Quantum bond vibrations in a C₁₃H₁₁⁺ skeleton with one five-membered ring and one six-membered ring

In a Su–Schrieffer–Heeger model without Coulomb terms, 12 π electrons in all, each of spin ½, move on 13 carbon atoms, bonded along 1–2–3–4–5–6–7–8–9–10–11–6, 3–13–12–5. The one-electron matrix h has −t on each of the 14 bonds, and each t is the coordinate of its own untruncated oscillator, with the potential (t − 1)²/κ and the quantum ω. In units of an unstrained bond's hopping, κ = 0.4 and ω = 0.1. Enclose the ground energy E, counted from the free oscillators' zero-point energy.

Bounds are rounded outwards (lower ones down, upper ones up), and both terms of a bond's energy are rounded so as to lower it. The tables' gaps come from the printed numbers.

At t = 1, det(x + h) = (x − 1)²(x + 1)²(x⁹ − 12x⁷ + 48x⁵ − 2x⁴ − 71x³ + 10x² + 27x − 8). The occupied Hückel levels are −2.335, −1.975, −1.420, −1.000, −1.000, −0.564, which before rounding give −16.587. A Lewis structure that doubles 2–3, 4–5, 6–11, 7–8, 9–10, 12–13, at t = 1.4, gives E ≤ −6·2.4 = −14.4.

At any geometry the electrons' energy is at least −tr|X| − μ, with X = h − μ, and tr|X| ≤ tr(A + XA⁻¹X)/2 for every matrix A > 0. That is quadratic in the t's, so H lies above a set of softened harmonic oscillators. For μ = 0 and a diagonal A, each atom adds −A/2. A bond gains −ct², with c the mean of 1/A on its two atoms, and its ground energy is −c/(1 − κc) + (ω/2)(√(1 − κc) − 1).
A = 1.9, as in McClelland's bound, gives E ≥ −13·0.95 − 14(0.6667 + 0.0056) = −21.7622. Better, take A = 1.4 on the one atom with one bond, 1.8 on the nine atoms with two bonds and 2.2 on the three atoms with three bonds:
one bond of type 1–2: c = 40/63, 1 − κc = 47/63, energy −0.8511 − 0.0069
five bonds of type 2–2: c = 5/9, 1 − κc = 7/9, energy −0.7143 − 0.006
seven bonds of type 2–3: c = 50/99, 1 − κc = 79/99, energy −0.633 − 0.0054
one bond of type 3–3: c = 5/11, 1 − κc = 9/11, energy −0.5556 − 0.0048
So E ≥ −(1·1.4 + 9·1.8 + 3·2.2)/2 − 1·0.858 − 5·0.7203 − 7·0.6384 − 1·0.5604 = −21.5887.

From above, relaxing the bonds to t = 1 + κp, with p the bond order, moves the levels to −2.85, −2.45, −1.74, −1.29, −1.28, −0.79, at an elastic cost of 2.121. From the unrounded levels, that determinant gives E ≤ −18.690, and mixing in states with one phonon and one electron–hole pair gives E ≤ −18.728 (30 ms). The unrounded levels' HOMO–LUMO gap goes from 0.199 to 0.419. The tables give upper minus lower bound relative to the upper bound's gain over Hückel, here 2.141. The choice A = |X|, with μ at the Fermi level, makes the inequality exact at one geometry. At the relaxed one its diagonal is 1.19, 1.71, 1.84, 1.48, 1.83, 1.97, 1.62, 1.70, 1.65, 1.70, 1.62, 1.55, 1.54. The first two rows are worked above, and the last bound is a separate certificate with a full matrix A.
A | E ≥ | gap
a number | −21.7622 | 142%
by number of bonds | −21.5887 | 134%
|X| with every t ≈ 1.24 | no bound: the oscillators are unstable | undefined
|X| at the relaxed geometry | no bound: the oscillators are unstable | undefined
optimized (30 ms) | −18.898 | 7.9%

The optimized A leaves frequencies of 0.42, 0.46, 0.60, 0.68, 0.71, 0.74, 0.75, 0.77, 0.81, 0.84, 0.85, 0.86, 0.87, 0.89 times ω. Against the determinant it loses 0.208, 9.2% of that in the potential's minimum and 90.8% in zero-point energy, while the phonon admixture gains 0.038. Uncertified:
bonds | Hückel p | relaxed t | mean t in the lower bound
1–2 | 0.72 | 1.31 | 1.31
2–3 | 0.58 | 1.22 | 1.21
3–4 | 0.57 | 1.24 | 1.22
3–13 | 0.32 | 1.11 | 1.14
4–5 | 0.65 | 1.26 | 1.24
5–6 | 0.49 | 1.20 | 1.19
5–12 | 0.31 | 1.10 | 1.14
6–7, 6–11 | 0.55 | 1.22 | 1.22
7–8, 10–11 | 0.70 | 1.28 | 1.28
8–9, 9–10 | 0.64 | 1.25 | 1.25
12–13 | 0.88 | 1.37 | 1.33

one change | range of relaxed t | E ≥, relaxed A | E ≥, optimized A | E ≤ | gap
ω = 0.03 | as above | unstable | −18.758 | −18.702 | 2.6%
ω = 0.3 | as above | unstable | −19.237 | −18.788 | 20%
ω = 0.5 | as above | unstable | −19.531 | −18.835 | 31%
ω = 1 | as above | unstable | −20.173 | −18.925 | 53%
κ = 0.1 | 1.03 to 1.09 | −17.180 | −17.176 | −17.121 | 10%
κ = 0.2 | 1.06 to 1.18 | −17.764 | −17.754 | −17.656 | 9.2%
κ = 0.3 | 1.08 to 1.27 | −18.346 | −18.327 | −18.192 | 8.4%
κ = 1.2 | 1.21 to 2.14 | unstable | −23.491 | −23.064 | 6.6%
κ = 1.5 | 1.22 to 2.43 | unstable | −25.238 | −24.709 | 6.5%